Ising model on the chain: how to share the energy among clusters

The infinite chain has a site at every integer x, and R is the distance between two sites. Each site has a spin σ = ±1, and H = Σ J σᵢσⱼ, counting each pair once, with couplings labelled by symmetry class.

class | R² | example | pairs per site
1 | 1 | 0 to 1 | 1
3 | 9 | 0 to 3 | 1
4 | 16 | −3 to 1 | 1

Bound the ground-state energy per site, E₀, for (J₁, J₃, J₄) = (4, 3, 4), (20, 21, 22) and (12, 1, 2).

With spatial averages C = ⟨σᵢσⱼ⟩, the energy per site is E = J₁C₁ + J₃C₃ + J₄C₄. If a cluster's energy ε averages to E over its symmetry images, then E₀ ≥ min ε. Equal shares divide each coefficient by the number of such terms in the cluster. Optimized shares, from a linear program, move weight between terms that are congruent under the lattice's symmetries. Consistent marginals also allow differences of congruent products that are not in H, which average to zero too. Every bound is checked exactly on all states. The clusters need not be nested, and a site's letter also stands for its value.

sites | cluster | terms in C₁, C₃, C₄ | states up to symmetry
4 | a at −3, b at 0, c at 1, d at 4 | 1, 2, 2 | 10
5 | a at −1, b at 0, c at 1, d at 2, e at 3 | 4, 2, 1 | 20
7 | a at −2, b at −1, c at 0, d at 1, e at 2, f at 3, g at 4 | 6, 4, 3 | 72
9 | a at −3, b at −2, c at −1, d at 0, e at 1, f at 2, g at 3, k at 4, l at 5 | 8, 6, 5 | 272
11 | a at −4, b at −3, c at −2, d at −1, e at 0, f at 1, g at 2, k at 3, l at 4, m at 5, o at 6 | 10, 8, 7 | 1056

The 5-site cluster can be checked by hand. The table below lists its states up to symmetry and a flip of all spins, with their sums of the terms in C₁, C₃, C₄, and their energies.
For (4, 3, 4), equal shares for (C₁, C₃, C₄) are (1, 3/2, 4), which gives ε₁ ≥ −6. Adding (3/4)(ab + de) − (3/4)(bc + cd), which averages to 0, gives ε₁′ ≥ −9/2.
For (20, 21, 22), equal shares are (5, 21/2, 22), which gives ε₂ ≥ −33. Adding (21/4)(ab + de) − (21/4)(bc + cd), which averages to 0, gives ε₂′ ≥ −45/2.
For (12, 1, 2), equal shares are (3, 1/2, 2), which gives ε₃ ≥ −11.

abcde | sums of its terms | 2ε₁ | 2ε₁′ | 2ε₂ | 2ε₂′ | 2ε₃
+++++ | 4, 2, 1 | 22 | 22 | 126 | 126 | 30
++++− | 2, 0, −1 | −4 | −7 | −24 | −45 | 8
+++−+ | 0, 0, 1 | 8 | 8 | 44 | 44 | 4
+++−− | 2, −2, −1 | −10 | −7 | −66 | −45 | 6
++−++ | 0, 2, 1 | 14 | 20 | 86 | 128 | 6
++−+− | −2, 0, −1 | −12 | −9 | −64 | −43 | −16
++−−+ | 0, 0, 1 | 8 | 8 | 44 | 44 | 4
+−++− | −2, 2, −1 | −6 | −9 | −22 | −43 | −14
+−+−+ | −4, −2, 1 | −6 | −6 | −38 | −38 | −22
+−−−+ | 0, −2, 1 | 2 | −4 | 2 | −40 | 2

For (4, 3, 4), take σ = −1 only where x ≡ 0, 1, 3, 6 mod 8 (8-site cell). Its moments (C₁, C₃, C₄) are (−1/2, 1/2, −1), so E₀ ≤ −9/2. The table gives a lowest state of each cluster under equal shares, and its lower bounds. Gaps, in brackets, are relative to the ordering energy (a uniformly random configuration’s energy minus this one’s), 9/2. Consistent marginals gain nothing over optimized shares on these clusters. An entry “same” repeats the bound to its left.

sites | lowest state | equal | optimized
4 | ++−− | −5 (11%) | same
5 | ++−+− | −6 (33%) | −9/2
7 | +−++−+− | −31/6 (15%) | −9/2
9 | +−+−++−+− | −27/5 (20%) | −9/2
11 | +−++−+−−+−+ | −49/10 (8.9%) | −9/2

So E₀ = −9/2. On 5 sites equal shares pick ++−+−, which, averaged over the cluster's symmetries, gives ⟨bc⟩ = −1 but ⟨ab⟩ = 0, although these are congruent.

For (20, 21, 22), take σ = −1 only where x ≡ 0, 1, 2, 3 mod 8 (8-site cell). Its moments are (1/2, −1/2, −1), so E₀ ≤ −45/2. Gaps, in brackets, are relative to the ordering energy, 45/2. Consistent marginals gain nothing over optimized shares on these clusters.

sites | lowest state | equal | optimized
4 | +−−+ | −23 (2.2%) | same
5 | +++−− | −33 (47%) | −45/2
7 | ++−−−−+ | −155/6 (15%) | −45/2
9 | +−+−++−+− | −141/5 (25%) | −45/2
11 | ++−−−−++++− | −49/2 (8.9%) | −45/2

So E₀ = −45/2.

For (12, 1, 2), take σ = −1 only where x ≡ 0 mod 2 (2-site cell). Its moments are (−1, −1, 1), so E₀ ≤ −11. Gaps, in brackets, are relative to the ordering energy, 11. Optimized shares and consistent marginals gain nothing on these clusters.

sites | lowest state | equal
4 | ++−− | −13 (18%)
5 | +−+−+ | −11
7 | +−+−+−+ | −11
9 | +−+−+−+−+ | −11
11 | +−+−+−+−+−+ | −11

So E₀ = −11.

The linear programs for the two largest clusters took 0.1 s on 9 sites and 1 s on 11 sites.